Comparing four minima of two electrons on charges 1, 1/3, 1, 1 and 1

Two electrons move in the continuum around fixed charges 1, 1, 1, 1 and 1/3. In atomic units Ĥ has their kinetic energy and all Coulomb energies, including C/R among the centres. E(R) is the lowest level of the symmetry named:
(a) X(1) and X(2) are the poles of a trigonal bipyramid with every edge R, and X(3), X(4) and X(5) go round its equator, with charges (1, 1/3, 1, 1, 1): ¹A₁ of C3v
(b) X(2), X(3), X(4) and X(5) go round a square, at a distance R from X(1) at its centre, with charges (1/3, 1, 1, 1, 1): ¹A₁g of D4h
(c) X(2), X(3), X(4) and X(5) form a regular tetrahedron, at a distance R from X(1) at its centre, with charges (1, 1, 1, 1, 1/3): ¹A₁ of C3v
(d) X(2), X(3), X(4) and X(5) form a regular tetrahedron, at a distance R from X(1) at its centre, with charges (1/3, 1, 1, 1, 1): ¹A₁ of Td
How do their minima over R compare?

Bounds are rounded outwards (lower ones down, upper ones up). Differences between minima and their percentages come from the printed bounds.

At sizes chosen from an uncertified scan of each curve, correlated Gaussians give upper bounds. Lower bounds come from Bazley's projection of the repulsion, or from Temple's inequality weighted by the inverse kinetic energy, with Bazley's bound on the next level of the same symmetry. Near each minimum:

curve | C | enclosures of E at sizes R
(a) | 3·(1/3)/1 + 6·1/1 + (1/3)/1.633 ≈ 7.204 | [−0.8367149, −0.8366154] at 2.94, [−0.8368677, −0.8367750] at 3, [−0.836711, −0.836596] at 3.08
(b) | 4·(1/3)/1 + 4·1/1.414 + 2·1/2 ≈ 5.162 | [−0.7644445, −0.7644281] at 2.48, [−0.7644697, −0.7644531] at 2.51, [−0.7644430, −0.7644247] at 2.543
(c) | (1/3)/1 + 3·1/1 + 3·(1/3)/1.633 + 3·1/1.633 ≈ 5.783 | [−0.8679778, −0.8679232] at 2.58, [−0.8680772, −0.8680202] at 2.62, [−0.8679624, −0.8679094] at 2.68
(d) | 4·(1/3)/1 + 6·1/1.633 ≈ 5.008 | [−0.7702433, −0.7702077] at 2.175, [−0.7703113, −0.7702764] at 2.2, [−0.7702463, −0.7702066] at 2.25

Scaling lengths by R turns R²Ĥ into a kinetic energy plus R times a fixed potential, so R²E is concave and lies above its chords. The chords through those sizes bound the minimum, and chords through further ones, which are not listed, show that E is higher in the rest of the range given. Where that range is open at one end or both, bounds without the electrons' repulsion cover what remains. A minimum over less than all R may be only local.

curve | sizes solved | range | R at the minimum | minimum | above (c)
(a) | 14 | R ≤ 8.5 | 2.94 to 3.08 | [−0.836944, −0.8367750] | [0.0310762, 0.0313630] (±0.46%)
(b) | 19 | R ≤ 4.15 | 2.48 to 2.543 | [−0.764491, −0.7644531] | [0.1035292, 0.1036849] (±0.075%)
(c) | 13 | R ≤ 6.8 | 2.58 to 2.68 | [−0.868138, −0.8680202] | —
(d) | 13 | R ≤ 5 | 2.175 to 2.25 | [−0.770379, −0.7702764] | [0.0976412, 0.0978616] (±0.11%)

The minima are ordered (c) < (a) < (d) < (b). At R = 2.62, (c) is at least 0.0310762 below each of the others anywhere in its range. Nothing is proved about other shapes.